Casimir bounds for Mn₁₂ as an icosahedron

All 12 sites are Mn²⁺ (s = 5/2). H = Σ J Sᵢ·Sⱼ over 30 bonds (model values, cm⁻¹):
J = 2 on the path 1–2–…–12, 1–3, 1–6, 1–10, 1–12, 2–4, 2–9, 2–10, 3–5, 3–6, 4–8, 4–9, 5–7, 5–8, 6–12, 7–11, 7–12, 8–11, 9–11, 10–12
Bound E₀, the lowest of its 2.2×10⁹ energies, by splitting H into solvable pieces.

Bounds are rounded outwards (lower ones down, upper ones up). Gaps, the slack and its shares come from the printed numbers.

If H is a sum of pieces, E₀ is at least the sum of their lowest eigenvalues. S(A) sums the spins on the sites A, so S(A)² = Σ s(s+1) + 2Σ Sᵢ·Sⱼ. Two such spins of sizes a and b, coupled to c (written a ⊗ b → c), have S(A)·S(B) = [c(c+1) − a(a+1) − b(b+1)]/2. Images are under the 120 symmetries generated by (1 2)(4 6)(7 8)(9 12), (3 10)(4 9)(5 11)(6 12) and (2 3)(5 9)(6 10)(7 11).

Minimizing each bond, E₀ ≥ −30×2×(5/2)×(5/2 + 1) = −525. That would need S₁·S(2,3,6,10,12) = −5×8.75 = −43.75, below its minimum −33.75.

A star is a site with some of its neighbours. A linear program shares the couplings among stars:
  S₁·S(2,3,6,10,12) ≥ −(5/2)×(25/2 + 1) = −33.75 [12 images]
Pairs in several pieces get their full J: 2×1 = 2 on 1–2 (and pairs equivalent by symmetry). So E₀ ≥ −12×33.75 = −405. No weights do better: ⟨Sᵢ·Sⱼ⟩ = −6.75 on 1–2 (and images) obeys all such inequalities at this energy. But it makes S(1,2,3)² = 26.25 + 2×(−3×6.75) = −14.25, below its minimum 0.75.

Adding triangles:
  0.5 S(1,2,3)² ≥ 0.5×(1/2)×(3/2) = 0.375 [20 images]
Pairs in several pieces get their full J: 2×1 = 2 on 1–2 (and pairs equivalent by symmetry). Subtract the squares' s(s+1) terms, 30×8.75 = 262.5. So E₀ ≥ 20×0.375 − 262.5 = −255. Bicliques such as S(1,2)·S(3,10) gain nothing.

S(A)², S(B)² and S(A)·S(B) commute, so mixed pieces are solvable too, bonded or not:
  0.56 S₁·S(2,3,6,10,12) + 0.1 S(2,3,6,10,12)² is least at 5/2 ⊗ 13/2 → 4: 0.56×(−18.75) + 0.1×48.75 = −5.625 [12 images]
  −0.03 S₁·S(2,4,5,7,9) + 0.01 S(2,4,5,7,9)² is least at 5/2 ⊗ 7/2 → 6: −0.03×8.75 + 0.01×15.75 = −0.105 [120 images]
  −0.04 S(1,2,3)·S(5,7,8) + 0.02 S(1,2,3)² + 0.02 S(5,7,8)² is least at 1/2 ⊗ 1/2 → 1: −0.04×0.25 + 0.02×0.75 + 0.02×0.75 = 0.02 [30 images]
Pairs in several pieces get their full J: 2×0.56 + 2×0.2 + 6×0.04 + 20×0.02 − 4×0.03 − 0.04 = 2 on 1–2; 2×0.2 + 16×0.02 − 16×0.03 − 6×0.04 = 0 on 1–4; 20×0.02 − 10×0.04 = 0 on 1–8 (and pairs equivalent by symmetry). Subtract the squares' s(s+1) terms, 15.6×8.75 = 136.5. So E₀ ≥ −12×5.625 − 120×0.105 + 30×0.02 − 136.5 = −216.

Any state's mean energy bounds E₀ from above. A collinear state with 2, 3, 6, 7, 8, 10 down frustrates 1–12, 2–3, 2–10, 3–6, 4–5, 4–9, 6–7, 7–8, 9–11, 11–12 and gives −20×12.5 + 10×12.5 = −125. In a coupled state Sᵢ acts as gᵢS(A) (projection theorem), with g = 1 at first. Joining A to B adds the energy K times the product S(A)·S(B), where K = Σ J gᵢgⱼ over the bonds between them:
  Align S(1,4) to 5: g = 1/2.
  Align S(2,6) to 5: g = 1/2.
  Align S(7,8) to 5: g = 1/2, inner bonds 2×6.25 = 12.5.
  Align S(9,12) to 5: g = 1/2.
  S(1,4) with S(2,6), 5 ⊗ 5 → 6: product (42 − 30 − 30)/2 = −9, K = 3×2×(1/2)×(1/2) = 1.5, energy −13.5; g scales by 1/2 and 1/2.
  S(1,2,4,6) with S₃, 6 ⊗ 5/2 → 7/2: product (15.75 − 42 − 8.75)/2 = −17.5, K = 4×2×(1/4) = 2, energy −35; g scales by (42 − 17.5)/15.75 = 14/9 and −5/9.
  S(1,2,3,4,6) with S₁₁, 7/2 ⊗ 5/2 → 6: product (42 − 15.75 − 8.75)/2 = 8.75, K = 0, energy 0; g scales by (15.75 + 8.75)/42 = 7/12 and 5/12.
  S(1,2,3,4,6,11) with S(9,12), 6 ⊗ 5 → 5: product (30 − 42 − 30)/2 = −21, K = 4×2×(49/216)×(1/2) + 2×2×(5/12)×(1/2) = 47/27, energy −329/9; g scales by (42 − 21)/30 = 7/10 and 3/10.
  S(1,2,3,4,6,9,11,12) with S₁₀, 5 ⊗ 5/2 → 5/2: product (8.75 − 30 − 8.75)/2 = −15, K = 2×2×(343/2160) + 2×2×(3/20) + 2×(7/24) = 491/270, energy −491/18; g scales by (30 − 15)/8.75 = 12/7 and −5/7.
  S(1,2,3,4,6,9,10,11,12) with S₅, 5/2 ⊗ 5/2 → 5: product (30 − 8.75 − 8.75)/2 = 6.25, K = 2×(−7/18) + 2×2×(49/180) = 14/45, energy 35/18; g scales by 1/2 and 1/2.
  S(1…6,9,10,11,12) with S(7,8), 5 ⊗ 5 → 0: product (0 − 30 − 30)/2 = −30, K = 2×2×(49/360)×(1/2) + 2×2×(1/2)×(1/2) + 2×2×(9/70)×(1/2) + 2×2×(1/4)×(1/2) = 2557/1260, energy −2557/42.
So E₀ ≤ 12.5 − 13.5 − 35 − 329/9 − 491/18 + 35/18 − 2557/42 < −158.76, with S = 0.

method | certified E₀ | relative gap to −191.86
30 bonds | ≥ −525.00 | 174%
+ 312 stars | ≥ −405.00 | 111%
+ 20 triangles | ≥ −255.00 | 33%
+ 30 bicliques | ≥ −255.00 | 33%
162 pieces as above | ≥ −216.00 | 13%
best mixed pieces found on pairs, ≤ 6 connected sites, stars or bicliques (<0.1 s) | ≥ −213.59 | 11%
SDP, ⟨O†O⟩ ≥ 0 for O linear in the spins (3 moments, <0.1 s) | ≥ −234.79 | 22%
SDP, O quadratic (39 moments, 0.1 s) | ≥ −199.32 | 3.9%
collinear | ≤ −125.00 | 35%
coupled | ≤ −158.76 | 17%
matrix-product state (80 multiplets kept, S = 0, 5 s) | ≤ −191.86 | 0

Uncertified ⟨Sᵢ·Sⱼ⟩, averaged over images, in the matrix-product state (coupled state in brackets): −3.20 (−2.65) on 1–2. The last split's slack, −191.86 + 216 = 24.14, divides among its pieces by how far their means in that state (from unrounded correlations) exceed their minima:
piece | mean | minimum | share with images
−0.03 S₁·S(2,4,5,7,9) + 0.01 S(2,4,5,7,9)² | −0.012 | −0.105 | 46%
−0.04 S(1,2,3)·S(5,7,8) + 0.02 S(1,2,3)² + 0.02 S(5,7,8)² | 0.254 | 0.02 | 29%
0.56 S₁·S(2,3,6,10,12) + 0.1 S(2,3,6,10,12)² | −5.13 | −5.625 | 25%